Ising model on the layered tetragonal lattice: how to share the energy among clusters

The infinite layered tetragonal lattice consists of the integer points (x, y, z), with metric R² = 2x² + 2y² + 3z². Each site has a spin σ = ±1, and H = Σ J σᵢσⱼ − Σ h σᵢ, counting each pair once, with couplings labelled by symmetry class.

class | R² | example | pairs per site
1 | 2 | (0,0,0) to (1,0,0) | 2
2 | 3 | (0,0,0) to (0,0,1) | 1
3 | 4 | (0,0,0) to (1,1,0) | 2

Bound the ground-state energy per site, E₀, for (J₁, J₂, J₃, h) = (4, 1, 2, 3), (4, 1, 3, 22) and (5, −4, 3, 22).

With spatial averages M = ⟨σ⟩ and C = ⟨σᵢσⱼ⟩, the energy per site is E = 2J₁C₁ + J₂C₂ + 2J₃C₃ − hM. If a cluster's energy ε averages to E over its symmetry images, then E₀ ≥ min ε. Equal shares divide each coefficient by the number of such terms in the cluster. Optimized shares, from a linear program, move weight between terms that are congruent under the lattice's symmetries. Consistent marginals also allow differences of congruent products that are not in H, which average to zero too. Every bound is checked exactly on all states. The clusters need not be nested, and a site's letter also stands for its value.

sites | cluster | terms in M, C₁, C₂, C₃ | states up to symmetry
5 | a (0,0,−1), b (0,0,0), c (1,0,0), d (0,1,0), e (0,0,1) | 5, 2, 2, 1 | 18
8 | a (0,0,0), b (1,0,0), c (0,1,0), d (1,1,0), e (0,0,1), f (1,0,1), g (0,1,1), k (1,1,1) | 8, 8, 4, 4 | 34
10 | a (0,−1,0), b (−1,0,0), c (0,0,0), d (1,0,0), e (0,1,0), f (0,−1,1), g (−1,0,1), k (0,0,1), l (1,0,1), m (0,1,1) | 10, 8, 5, 8 | 123
12 | a (0,0,0), b (1,0,0), c (0,1,0), d (1,1,0), e (0,0,1), f (1,0,1), g (0,1,1), k (1,1,1), l (0,0,2), m (1,0,2), o (0,1,2), p (1,1,2) | 12, 12, 8, 6 | 378
14 | a (0,−1,0), b (−1,0,0), c (0,0,0), d (1,0,0), e (0,1,0), f (0,−1,1), g (−1,0,1), k (1,0,1), l (0,1,1), m (0,−1,2), o (−1,0,2), p (0,0,2), r (1,0,2), s (0,1,2) | 14, 8, 8, 12 | 1422

The 8-site cluster can be checked by hand. The table below lists its states up to symmetry, with their sums of the terms in M, C₁, C₂, C₃, and their energies.
For (4, 1, 2, 3), equal shares for (M, C₁, C₂, C₃) are (−3/8, 1, 1/4, 1), which gives ε₁ ≥ −5.
For (4, 1, 3, 22), equal shares are (−11/4, 1, 1/4, 3/2), which gives ε₂ ≥ −11.
For (5, −4, 3, 22), equal shares are (−11/4, 5/4, −1, 3/2), which gives ε₃ ≥ −15.

abcdefgk | sums of its terms | 8ε₁ | 4ε₂ | 4ε₃
++++++++ | 8, 8, 4, 4 | 80 | −28 | −40
+++++++− | 6, 4, 2, 2 | 34 | −36 | −42
++++++−− | 4, 4, 0, 0 | 20 | −28 | −24
+++++−−+ | 4, 0, 0, 4 | 20 | −20 | −20
+++++−−− | 2, 4, −2, 2 | 38 | 4 | 18
++++−−−− | 0, 8, −4, 4 | 88 | 52 | 80
+++−+++− | 4, 0, 4, 0 | −4 | −40 | −60
+++−++−+ | 4, 0, 0, 0 | −12 | −44 | −44
+++−++−− | 2, 0, 2, −2 | −18 | −32 | −42
+++−+−−+ | 2, −4, −2, 2 | −26 | −28 | −22
+++−+−−− | 0, 0, 0, 0 | 0 | 0 | 0
+++−−+++ | 4, 0, 0, 0 | −12 | −44 | −44
+++−−++− | 2, −4, 2, 2 | −18 | −24 | −38
+++−−+−+ | 2, 0, −2, −2 | −26 | −36 | −26
+++−−+−− | 0, 0, 0, 0 | 0 | 0 | 0
+++−−−−+ | 0, 0, −4, 0 | −8 | −4 | 16
+++−−−−− | −2, 4, −2, 2 | 50 | 48 | 62
++−−++−− | 0, 0, 4, −4 | −24 | −20 | −40
++−−+−+− | 0, 0, 0, −4 | −32 | −24 | −24
++−−+−−+ | 0, −4, 0, 0 | −32 | −16 | −20
++−−+−−− | −2, 0, 2, −2 | −6 | 12 | 2
++−−−−++ | 0, 0, −4, −4 | −40 | −28 | −8
++−−−−+− | −2, 0, −2, −2 | −14 | 8 | 18
++−−−−−− | −4, 4, 0, 0 | 44 | 60 | 64
+−−++−−+ | 0, −8, 4, 4 | −24 | −4 | −32
+−−++−−− | −2, −4, 2, 2 | −6 | 20 | 6
+−−+−++− | 0, −8, −4, 4 | −40 | −12 | 0
+−−+−+−− | −2, −4, −2, 2 | −14 | 16 | 22
+−−+−−−− | −4, 0, 0, 4 | 44 | 68 | 68
+−−−+−−− | −4, 0, 4, 0 | 20 | 48 | 28
+−−−−+−− | −4, 0, 0, 0 | 12 | 44 | 44
+−−−−−−+ | −4, 0, 0, 0 | 12 | 44 | 44
+−−−−−−− | −6, 4, 2, 2 | 70 | 96 | 90
−−−−−−−− | −8, 8, 4, 4 | 128 | 148 | 136

For (4, 1, 2, 3), take σ = −1 only where x + y + z ≡ 0 mod 2 (2-site cell). Its moments (M, C₁, C₂, C₃) are (0, −1, −1, 1), so E₀ ≤ −5. The table gives a lowest state of each cluster under equal shares, and its lower bounds. Gaps, in brackets, are relative to the ordering energy (a uniformly random configuration’s energy minus this one’s), 5. Consistent marginals gain nothing over optimized shares on these clusters. An entry “same” repeats the bound to its left.

sites | lowest state | equal | optimized
5 | +−+++ | −34/5 (36%) | −16/3 (6.7%)
8 | ++−−−−++ | −5 | same
10 | ++−+++−+−+ | −27/5 (8.0%) | −16/3 (6.7%)
12 | ++−−−−++++−− | −5 | same
14 | ++−+++−−+++−++ | −167/21 (59%) | −16/3 (6.7%)

So E₀ = −5. On 5 sites equal shares pick +−+++, which, averaged over the cluster's symmetries, gives ⟨b⟩ = −1 but ⟨a⟩ = 1, although these are congruent.

For (4, 1, 3, 22), take σ = −1 only at (0,0,0), with periods (1,1,1), (1,−1,1), (−1,1,1) (4-site cell). Its moments are (1/2, 0, 0, 0), so E₀ ≤ −11. Gaps, in brackets, are relative to the ordering energy, 11. Consistent marginals gain nothing over optimized shares on these clusters.

sites | lowest state | equal | optimized
5 | +++−+ | −91/5 (65%) | −37/3 (12%)
8 | +++−++−+ | −11 | same
10 | ++−++++−++ | −71/5 (29%) | −37/3 (12%)
12 | +++−++−++++− | −11 | same
14 | ++−++++++++−++ | −117/7 (52%) | −37/3 (12%)

So E₀ = −11. On 5 sites equal shares pick +++−+, which gives ⟨c⟩ = 0 but ⟨a⟩ = 1.

For (5, −4, 3, 22), take σ = −1 only at (0,0,0), with periods (0,0,1), (2,0,0), (0,2,0) (4-site cell). Its moments are (1/2, 0, 1, 0), so E₀ ≤ −15. Gaps, in brackets, are relative to the ordering energy, 15. Consistent marginals gain nothing over optimized shares on these clusters.

sites | lowest state | equal | optimized
5 | +++−+ | −116/5 (55%) | −50/3 (11%)
8 | +++−+++− | −15 | same
10 | ++−++++−++ | −106/5 (41%) | −50/3 (11%)
12 | +++−+++−+++− | −15 | same
14 | ++−++++++++−++ | −166/7 (58%) | −50/3 (11%)

So E₀ = −15.

The linear programs for the two largest clusters took 0.2 s on 12 sites and 0.5 s on 14 sites.